An electron and a repulsive charge in a hard sphere with a square-planar field and a magnetic field

In atomic units and without spin, H = ½(p + A)² + 1/r + 0.5(x⁴ − 6x²y² + y⁴), with A = ½(−y, x, 0), in the continuum ball r < 2, with ψ = 0 at its wall. Enclose E, the lowest level with L_z ≡ 2 mod 4 and even parity in z. Levels are counted within that sector.

Bounds are rounded outwards (lower ones and floors down, upper ones up). Gaps come from the printed numbers.

Split off U = 0.5(x⁴ − 6x²y² + y⁴) + 0.125(x² + y²), which is at least −8 in the ball. The rest, including ½L_z, separates, and local energies bound its first levels:
level | orbital (m) | at least | with U = −8
1 | 3d (−2) | 3.961 | −4.039
2 | 3d (2) | 5.961 | −2.039
3 | 5g (−2) | 8.087 | 0.087
4 | 5g (2) | 10.087 | 2.087
5 | 4d (−2) | 10.351 | 2.351
6 | 7i (−6) | 11.488 | 3.488
7 | 4d (2) | 12.351 | 4.351
8 | 7i (−2) | 13.488 | 5.488
9 | 7i (2) | 15.488 | 7.488
10 | 6g (−2) | 16.994 | 8.994

Try f = r²(2 − r)Y(2, −2), where Y(ℓ, m) are normalized spherical harmonics with Condon–Shortley signs.
  (x⁴ − 6x²y² + y⁴)Y(2, −2) = r⁴[(8/21)Y(2, 2) − (16√3/231)Y(4, 2) + (0.017970)Y(6, 2) + (4√10010/1001)Y(6, −6)], and ⟨r⁴⟩ = 672/143.
  (x² + y²)Y(2, −2) = r²[(6/7)Y(2, −2) − (2√3/21)Y(4, −2)], and ⟨r²⟩ = 112/55.
With ⟨½p²⟩ = 9/2 and ⟨1/r⟩ = 3/4, E ≤ 4.5 + 0.75 − 1 + 12/55 ≤ 4.469, and the variance is 10.48. Temple's bound E ≥ ⟨H⟩ − variance/(ρ − ⟨H⟩) needs a floor ρ under level 2 but above ⟨H⟩, and −2.039 is too low.

To raise it, replace U by sU − 8(1 − s), so that every level rises with s. A floor ρ for one level then stays valid at larger s. There, each negative root of (H − ρ)v = μ(H − ρ)²v in a basis gives a floor ρ + 1/μ for one of the levels below (Lehmann). With 200 polynomials, and each s chosen beforehand from their Ritz values:
s | floor used | new floors, from level 1 | seconds, given the matrices
0.15 | 8.994 for level 10 | −2.819, −0.808, 1.305, 3.309, 3.563, 4.739, 5.577, 6.706, 8.713 | 0.01
0.35 | 8.713 for level 9 | −1.219, 0.840, 2.913, 4.928, 5.146, 6.430, 7.216, 8.312 | 0.01
0.45 | 8.312 for level 8 | −0.431, 1.666, 3.709, 5.731, 5.931, 7.282, 8.038 | 0.01
0.5 | 8.038 for level 7 | −0.040, 2.080, 4.105, 6.129, 6.323, 7.707 | 0.01
0.65 | 7.707 for level 6 | 1.124, 3.322, 5.288, 7.308, 7.506 | 0.009
0.9 | 7.308 for level 4 | 3.030, 5.397, 7.236 | 0.009
1 | 7.236 for level 3 | 3.781, 6.227 | 0.009
With ρ = 6.227 as the floor for level 2, the single function f gives about 4.4682 − 10.48/1.759, so E ≥ −1.5. Four orthogonal functions, each normalized, do better:
function | row of H | row of H² | coefficient
r²(2 − r)Y(2, 2) | 6.4682, 0.8951, 0.5553, 0 | 52.320, 12.148, 15.317, 2.019 | −3
r²(2 − r)Y(2, −2) | 0.8951, 4.4682, 1.5264, 1.1241 | 12.148, 30.447, 51.047, 24.905 | 30
r²(2 − r)(r − 7/5)Y(2, −2) | 0.5553, 1.5264, 12.1577, 1.0848 | 15.317, 51.047, 253.927, 42.137 | −7
r⁶(2 − r)Y(6, −6) | 0, 1.1241, 1.0848, 14.9346 | 2.019, 24.905, 42.137, 422.208 | −1
That mixture has ⟨H⟩ ≈ 3859.1135/959 ≈ 4.0241, ⟨H²⟩ ≈ 16862.477/959 ≈ 17.583 and variance 1.39, so 3.39 ≤ E ≤ 4.03.

Lehmann's lower bound is Temple's for the best mixture. Here it and Ritz's upper bound use polynomials in r, x, y and z that vanish at the wall, and Δ ≈ 2.45 is the distance to level 2.
degree | functions | Lehmann from 6.227 | Ritz | gap/Δ | seconds, given the matrices
3 | 2 | 0.3 | 4.2 | 1.6 | 0.003
4 | 4 | 3.36 | 3.94 | 0.24 | 0.003
5 | 8 | 3.46 | 3.90 | 0.18 | 0.002
6 | 12 | 3.52 | 3.90 | 0.16 | 0.003
7 | 20 | 3.59 | 3.82 | 0.094 | 0.003
9 | 40 | 3.769 | 3.784 | 0.0061 | 0.003
11 | 70 | 3.7734 | 3.7821 | 0.0036 | 0.005
13 | 112 | 3.78143 | 3.78156 | 5.3e-5 | 0.008
16 | 200 | 3.7815427 | 3.7815523 | 3.9e-6 | 0.02
The first floor, −2.039, is below E itself.

The best function has ⟨x⁴ − 6x²y² + y⁴⟩ ≈ −1.45 (f has 0) and ⟨x² + y²⟩ ≈ 1.64 (f has 1.75), and its largest weights are 0.8906 on Y(2, −2), 0.0931 on Y(2, 2), 0.0129 on Y(6, −6), 0.0018 on Y(4, 2) and 9.4e-4 on Y(4, −2) (uncertified).

Scaling the applied fields:
factor | steps in s | level 2's floor before | after | lower | upper
0.1 | 1 | 4.261 | 5.084 | 4.83964 | 4.83965
0.3 | 1 | 2.861 | 5.334 | 4.59859 | 4.59860
0.7 | 6 | 0.061 | 5.844 | 4.12785 | 4.12786
1 | 7 | −2.039 | 6.227 | 3.78154 | 3.78156
1.3 | 7 | −4.139 | 4.450 | 3.43606 | 3.43623